Is there a gap in a qubit chain with the moves 0001 ↔ 1111 and 0101 ↔ 1001?

Each site of an infinite chain has the states |0⟩, |1⟩, and H = Σhᵢ, where hᵢ acts on 4 consecutive sites as 3P₁ + P₂ + (1/2)P₃, with orthogonal projectors on
P₁: |0001⟩ + 2|1111⟩
P₂: |0101⟩ − 2|1001⟩
P₃: |0100⟩
Bound Δ, the infimum of the positive spectrum over all finite defects and domain walls between zero-energy states.

All bounds are rounded outwards (lower ones down, upper ones up). The percentage width comes from the printed bounds.

Up to period 3, the repeating patterns on which no term acts are 0 and 011.

Upper bounds. H maps a finite defect in such patterns only to other shapes and positions of it, and any positive level among these is at least Δ. A search of hundreds of defects for low levels gave these examples:
- …011011 11 000… and …110110 0001 000… form a closed class, which stays in place. On it 10H = [[24,12], [12,11]]. Here the lowest level is (35 − √745)/20 ≤ 0.3853.
- …011011 111 000…, …101101 0001 000… and …110110 00011 000… form a closed class, which stays in place. On it 5H = [[24,6,6], [6,8,0], [6,0,3]]. Here the lowest level is at most 0.1974, a root of 25x³ − 175x² + 216x − 36.
- …110110 011 000…, …101101 01011 000…, …011011 1001011 000… and …011011 1010011 000… form a closed class, which stays in place. On it 10H = [[8,−4,0,0], [−4,4,−4,0], [0,−4,10,−4], [0,0,−4,13]]. Here the lowest level is at most 0.0118133, a root of 250x⁴ − 875x³ + 975x² − 350x + 4.

On 5 sites, h₁+h₂ splits the strings on which it acts into connected classes:
00001 01111 (and 1 more with this spectrum): [[3,6], [6,12]]/5, eigenvalues 0, 3
00011 10001 11111: [[3,0,6], [0,3,6], [6,6,24]]/5, eigenvalues 0, 3/5, 27/5
00100 (and 2 more with this spectrum): 1/2
00101 01001: [[2,−4], [−4,13]]/10, characteristic polynomial 10x² − 15x + 1, eigenvalues (15 − √185)/20, (15 + √185)/20
01010 10010 (and 2 more with this spectrum): [[1,−2], [−2,4]]/5, eigenvalues 0, 1

On 7 sites, h₁+h₂+h₃+h₄ has these lowest classes:
0000101 0001001 0111101 1110101 1111001: [[8,−4,12,0,0], [−4,19,0,0,12], [12,0,24,0,0], [0,0,0,2,−4], [0,12,0,−4,32]]/10, characteristic polynomial 1250x⁵ − 10625x⁴ + 28475x³ − 24800x² + 4068x − 144, eigenvalues 0.0495, 0.149, 1.29, 3.05, …
0001010 0010010 1111010 (and 1 more with this spectrum): [[8,−4,12], [−4,13,0], [12,0,24]]/10, characteristic polynomial 50x³ − 225x² + 224x − 12, eigenvalues 0.0568, 1.38, 3.06
0001101 0010101 0011001 0100101 0101001 1000101 1001001 1111101: [[6,0,0,0,0,0,0,12], [0,4,−4,−4,0,0,0,0], [0,−4,8,0,0,0,0,0], [0,−4,0,15,−4,0,0,0], [0,0,0,−4,15,0,−4,0], [0,0,0,0,0,8,−4,12], [0,0,0,0,−4,−4,21,0], [12,0,0,0,0,12,0,48]]/10, eigenvalues 0.0463, 0.0628, 0.637, 0.931, …
0010110 0100110 (and 1 more with this spectrum): [[2,−4], [−4,13]]/10, characteristic polynomial 10x² − 15x + 1, eigenvalues (15 − √185)/20, (15 + √185)/20
0101010 0110010 1001010 1010010 (and 2 more with this spectrum): [[4,−4,−4,0], [−4,8,0,0], [−4,0,10,−4], [0,0,−4,13]]/10, characteristic polynomial 250x⁴ − 875x³ + 975x² − 350x + 4, eigenvalues 0.0118, 0.752, 1.10, 1.63

Lower bounds. Let εₘ be the least nonzero level of m consecutive terms with open ends. Terms more than 3 apart commute, so their products are ≥ 0, and ‖h‖ ≤ 3. Squaring the block and adding its translates, as Knabe did, then gives Δ ≥ (mεₘ − 3² × 3)/(m − 3), which no length below makes positive. More flexibly, a semidefinite program makes Σᵢⱼhᵢhⱼ/(m − |i − j|) − γΣhᵢ/m + Y⊗1 − 1⊗Y ≥ 0 on the block, where Y acts on the excited states of m − 1 terms, within each class of strings that they connect. Over all translates Y cancels and only distant products are missing, so H² ≥ γH and Δ ≥ γ.
m | largest matrix | εₘ ≥ | in the class of | unknowns in Y | γ | seconds
4 | 8 | 0.0118 | 0101010 | 55 | fails (≈ −3.7) | 0.08
5 | 13 | 0.0118 | 01010110 | 196 | fails (≈ −1.4) | 0.1
6 | 28 | 0.0118 | 010101100 | 638 | fails (≈ −0.33) | 0.4
7 | 50 | 0.0118 | 0011010101 | 2146 | 0.0118132 | 4
8 | 100 | 0.0118 | 00110101010 | – | not run | 0.2
9 | 190 | 0.0118 | 001101010110 | – | not run | 0.5

What mattered at m = 7. Each version of that inequality is limited by a worst block state (uncertified), whose products at distance 0, 1, … add up to about the best γ, in units of its energy. With Y = 0 it has ≈0, <1, 34, 18, 4, 30, 14% of its energy on successive terms (averaged over degenerate states), whereas Y forces equal shares.
version | % of its energy in the leading parts of h | products by distance | γ
Y = 0 | P₁: 100, the rest: <1 | 2.996, 1.083, −1.623, −4.321, ≈0, ≈0, ≈0 | none
no products beyond distance 3 | P₁: 73, P₃: 19, P₂: 8 | 2.358, −0.304, −1.570, −1.331 | none
full | P₃: 59, P₂: 41 | 0.7070, −0.5722, −0.1229, ≈0, ≈0, ≈0, ≈0 | 0.0118132

So 0.0118132 ≤ Δ ≤ 0.0118133, a width of under 0.001% of the upper bound.